Partition function of an Ising spin glass on a sawtooth ring of 8 triangles

Spins σ = ±1 on sites a to p have H = −ΣJσσ′ over 24 bonds.
J = 1: ac, ao, ef, hi, ik, jk, km
J = −1: ab, cd, ce, gi, lm, mo
J = 2: ap, bc, de, fg, gh, kl, mn, op
J = −2: eg, ij, no
Bound ln Z at kT = 2.

Bounds are rounded outwards (lower ones down, upper ones up), and the gaps between them come from the printed numbers.

As a trial state, keep only the tree ac, ap, bc, ce, de, eg, fg, gh, gi, ij, kl, km, mn, no, op. Correlations multiply along it, with t₁ = tanh(1/2) = 0.4621 and t₂ = tanh(1) = 0.7616, so the other bonds' J⟨σσ⟩ are: ab via c, −t₁t₂; ao via p, t₂²; cd via e, t₁t₂; ef via g, −t₂²; hi via g, −t₁t₂; ik via gecaponm, t₁⁴t₂⁵; jk via igecaponm, −t₁⁴t₂⁶; lm via k, −t₁t₂; mo via n, t₂². Gibbs–Bogoliubov adds (−2t₁t₂ + t₂² + t₁⁴t₂⁵ − t₁⁴t₂⁶)/T to 16 ln 2 + 4 ln cosh(1/2) + 11 ln cosh(1), so ln Z ≥ 16.281. Retuning the tree's correlations gives 16.718, with ac moving most, to 0.13.

If a random tree contains each bond with probability ρ, then H is the mean of tree models with couplings J/ρ, and convexity bounds ln Z from above. With the two trees
ab, ao, cd, de, ef, eg, gh, hi, ik, jk, kl, km, mo, no, op
ac, ap, bc, ce, de, eg, fg, gh, gi, ij, kl, lm, mn, no, op
equally likely, ln Z ≤ 16 ln 2 + (25/2) ln cosh(1) + (5/2) ln cosh(2) ≤ 19.826. Weighting all spanning trees by Π|J| makes ρ = |J| times the effective resistance: it runs from 31/70 on ao to 684/875 on bc. That gives 19.683.

Any n sites can hold Σρ ≤ n − 1, and within that limit the best ρ evens out |J|/ρ. Taking the densest part each time, and then contracting it, gives the bonds among a, m, n, o, p, with Σ|J| = 10 for four tree bonds; then ef, eg, fg, with Σ|J| = 5 for two tree bonds; then the rest, with Σ|J| = 20 for nine tree bonds. So ln Z ≤ 16 ln 2 + 6 ln cosh(5/4) + 9 ln cosh(10/9) ≤ 19.593, whatever the signs.

Splitting Z by the relative signs of some spins merges them into one, which feels the sum of their fields. Each line bounds one branch's ln Z with its own best ρ, after any constant ΣJσσ′/T among the merged spins.
e = f: field −c + 2d; 1/2 + 15 ln 2 + 4 ln cosh(5/4) + 10 ln cosh(1) ≤ 17.778
e = −f: field −c + 2d − 4g; −1/2 + 15 ln 2 + ln cosh(2) + 4 ln cosh(5/4) + 9 ln cosh(10/9) ≤ 18.453
e = f = d: field −2c; 3/2 + 14 ln 2 + 4 ln cosh(5/4) + 9 ln cosh(1) ≤ 17.652
e = f = −d: field 0; −1/2 + 14 ln 2 + 4 ln cosh(5/4) + 8 ln cosh(1) ≤ 15.218
e = −f = d: field −2c − 4g; 1/2 + 14 ln 2 + ln cosh(2) + 4 ln cosh(5/4) + 8 ln cosh(9/8) ≤ 18.329
e = −f = −d: field −4g; −3/2 + 14 ln 2 + ln cosh(2) + 4 ln cosh(5/4) + 8 ln cosh(1) ≤ 15.543
e = f = d = b: field −a; 3/2 + 13 ln 2 + 4 ln cosh(5/4) + 6 ln cosh(1) + 2 ln cosh(1/2) ≤ 15.8968
e = f = d = −b: field a − 4c; 3/2 + 13 ln 2 + ln cosh(2) + 4 ln cosh(5/4) + 7 ln cosh(1) ≤ 17.4154
e = f = −d = b: field −a + 2c; −1/2 + 13 ln 2 + 4 ln cosh(5/4) + 8 ln cosh(1) ≤ 14.5242
e = f = −d = −b: field a − 2c; −1/2 + 13 ln 2 + 4 ln cosh(5/4) + 8 ln cosh(1) ≤ 14.5242
e = −f = d = b: field −a − 4g; 1/2 + 13 ln 2 + ln cosh(2) + 4 ln cosh(5/4) + 6 ln cosh(13/12) + ln cosh(1/2) ≤ 16.4909
e = −f = d = −b: field a − 4c − 4g; 1/2 + 13 ln 2 + 2 ln cosh(2) + 4 ln cosh(5/4) + 6 ln cosh(7/6) ≤ 18.1004
e = −f = −d = b: field −a + 2c − 4g; −3/2 + 13 ln 2 + ln cosh(2) + 4 ln cosh(5/4) + 7 ln cosh(8/7) ≤ 15.2049
e = −f = −d = −b: field a − 2c − 4g; −3/2 + 13 ln 2 + ln cosh(2) + 4 ln cosh(5/4) + 7 ln cosh(8/7) ≤ 15.2049
The table sums Z over these branches and those of further splits, giving each its own retuned tree for the lower bound. The spins are picked greedily for the upper bound, in an untimed search. Gaps are relative to ln Z − 16 ln 2, which by enumeration is 5.937.
spins merged | ln Z ≥ | ln Z ≤ | gap | time
ef | 16.762 | 18.865 | 35% | 0.1 s
efd | 16.785 | 18.808 | 34% | 0.2 s
efdb | 16.828 | 18.784 | 33% | 0.4 s
efdbc | 16.843 | 18.276 | 24% | 0.7 s
efdbcg | 16.842 | 18.306 | 25% | 1 s
efdbcgh | 16.898 | 17.875 | 16% | 2 s
efdbcghj | 16.907 | 17.931 | 17% | 5 s

Of eight rings of 3 bonds, abc, efg, ghi, ijk and klm are frustrated. Enumeration gives the levels −25 (×16), −23 (×64), −21 (×104), −19 (×248), … and ln Z = 17.027. Bethe's choice ρ = 1 gives 17.423. At other temperatures, without branching, ln Z is bounded as follows.
T | tree ≥ | exact | reweighted ≤
8 | 11.46 | 11.53 | 11.73
4 | 12.59 | 12.78 | 13.52
1 | 28.09 | 28.31 | 35.84
1/2 | 52.80 | 52.85 | 70.70